A particle in a polyiamond of 24 triangles

·· ▲A ·· ▲B ▼C ·· ·· ··
▲D ▼E ▲F ▼G ▲H ▼I ▲J ··
▼K ▲L ▼M ▲N ▼O ▲P ▼Q ▲R
·· ▼S ▲T ▼U ·· ▼V ▲W ▼X

These equilateral triangles of side 1 are joined along their common edges. Bound the lowest eigenvalue λ₁ of the continuum −∇² with hard walls. Then enclose the next levels.

Bounds are rounded outwards (lower ones down, upper ones up), and the tabulated levels μ are rounded down. Gaps and ratios come from the printed bounds.

The area is 6√3, so Faber–Krahn gives λ₁ ≥ 1.748. Along the three lattice directions, chord lengths ℓ are at most (4, 4, 4) in G; (4, 4, 3) in F, H, L, M and O; (4, 3, 3) in I and N. Each chord costs at least π²/ℓ², |∇ψ|² is 2/3 of the three squared derivatives' sum, and no triangle, listed or not, has a smaller Σ1/ℓ² than the first, so λ₁ ≥ (2π²/3)(1/16 + 1/16 + 1/16) ≥ 1.233.

Crouzeix–Raviart functions are linear on each triangle and match only at edge midpoints. Their lowest level μ obeys μu = 16u − 4s, where s sums u over the other edges of an edge's two triangles. By Collatz–Wielandt, the largest s/u for any positive u on the 28 inner edges bounds μ from below:

edge | u | s | s/u ≤
AE | 31 | 36 + 72 = 108 | 3.484
BC | 16 | 54 | 3.375
BG | 54 | 16 + 88 + 84 = 188 | 3.482
DE | 36 | 31 + 22 + 72 = 125 | 3.473
DK | 22 | 36 + 40 = 76 | 3.455
EF | 72 | 31 + 36 + 88 + 95 = 250 | 3.473
FG | 88 | 54 + 72 + 95 + 84 = 305 | 3.466
FM | 95 | 72 + 88 + 77 + 94 = 331 | 3.485
GH | 84 | 54 + 88 + 58 + 91 = 291 | 3.465
HI | 58 | 84 + 91 + 26 = 201 | 3.466
HO | 91 | 84 + 58 + 94 + 81 = 317 | 3.484
IJ | 26 | 58 + 31 = 89 | 3.424
JQ | 31 | 26 + 53 + 28 = 107 | 3.452
KL | 40 | 22 + 77 + 39 = 138 | 3.450
LM | 77 | 95 + 40 + 39 + 94 = 268 | 3.481
LS | 39 | 40 + 77 + 18 = 135 | 3.462
MN | 94 | 95 + 77 + 94 + 61 = 327 | 3.479
NO | 94 | 91 + 94 + 61 + 81 = 327 | 3.479
NU | 61 | 94 + 94 + 23 = 211 | 3.460
OP | 81 | 91 + 94 + 53 + 43 = 281 | 3.470
PQ | 53 | 31 + 81 + 43 + 28 = 183 | 3.453
PV | 43 | 81 + 53 + 15 = 149 | 3.466
QR | 28 | 31 + 53 + 11 = 95 | 3.393
RX | 11 | 28 + 8 = 36 | 3.273
ST | 18 | 39 + 23 = 62 | 3.445
TU | 23 | 61 + 18 = 79 | 3.435
VW | 15 | 43 + 8 = 51 | 3.400
WX | 8 | 11 + 15 = 26 | 3.250

So μ ≥ 16 − 4×331/95 = 196/95, from FM. Liu's bound 1/λ₁ ≤ 1/μ + (0.1893h)² allows for what such functions miss on triangles of side h. With h = 1 it gives λ₁ ≥ 1.921. From above, take a continuous piecewise linear ψ with these values on the lattice with h = 1/2, where dots lie on the wall:

         ·       ·   ·   ·
       ·   ·   ·   1   ·
     ·   3   ·   5   ·   ·   ·
   ·   6  10  12  11   8   5   ·
 ·   5  12  17  17  14  10   5   ·
   ·   8  15  17  14  10   8   4   ·
     ·   8  12  10   ·   5   5   2   ·
       ·   5   5   ·   ·   2   2   ·
         ·   ·   ·       ·   ·   ·

With Σψ² = 2967 and Σψψ′ = 7385 over neighbouring pairs, λ₁ ≤ 32(8901 − 7385)/(8901 + 7385) ≤ 2.979. On finer meshes, the same two methods give:

h | edges | μ | lower | upper | gap/upper | time
1/2 | 128 | 2.410 | 2.359 | 2.971 | 21% | 10 ms
1/4 | 544 | 2.542 | 2.527 | 2.758 | 8.4% | 30 ms
1/8 | 2240 | 2.598 | 2.594 | 2.686 | 3.4% | 70 ms
1/16 | 9088 | 2.621 | 2.620 | 2.658 | 1.4% | 0.8 s (also bounding λ₂ to λ₉)

The finest mesh also proves λ₂ ≥ ρ = 4.48. For a normalized trial state u of energy Λ < ρ and a field σ with div σ = −Λu, let η² = ∫|σ − ∇u|². Lehmann–Goerisch gives 1/λ₁ ≤ 1/Λ + ρη²/(Λ²(ρ − Λ)).

degree | triangles | η² | lower | upper Λ | gap/upper | time
2 | 96 | 0.070 | 2.52 | 2.69 | 6.3% | 20 ms
4 | 96 | 0.0185 | 2.606 | 2.651 | 1.7% | 30 ms
2 | 188, graded | 0.0097 | 2.624 | 2.648 | 0.91% | 30 ms
4 | 280, graded | 8.6×10⁻⁵ | 2.63892 | 2.639132 | 0.0080% | 70 ms

With λ₆ ≥ 11.7 and five trial states of degree 4, the matrix form of the same bound gives:

level | Liu, h = 1/16 | lower | upper | upper over λ₁'s
2 | 4.485 | 4.49628 | 4.49642 | 1.70
3 | 6.906 | 6.93439 | 6.93488 | 2.63
4 | 7.535 | 7.57069 | 7.57145 | 2.87
5 | 9.954 | 9.98141 | 9.98193 | 3.78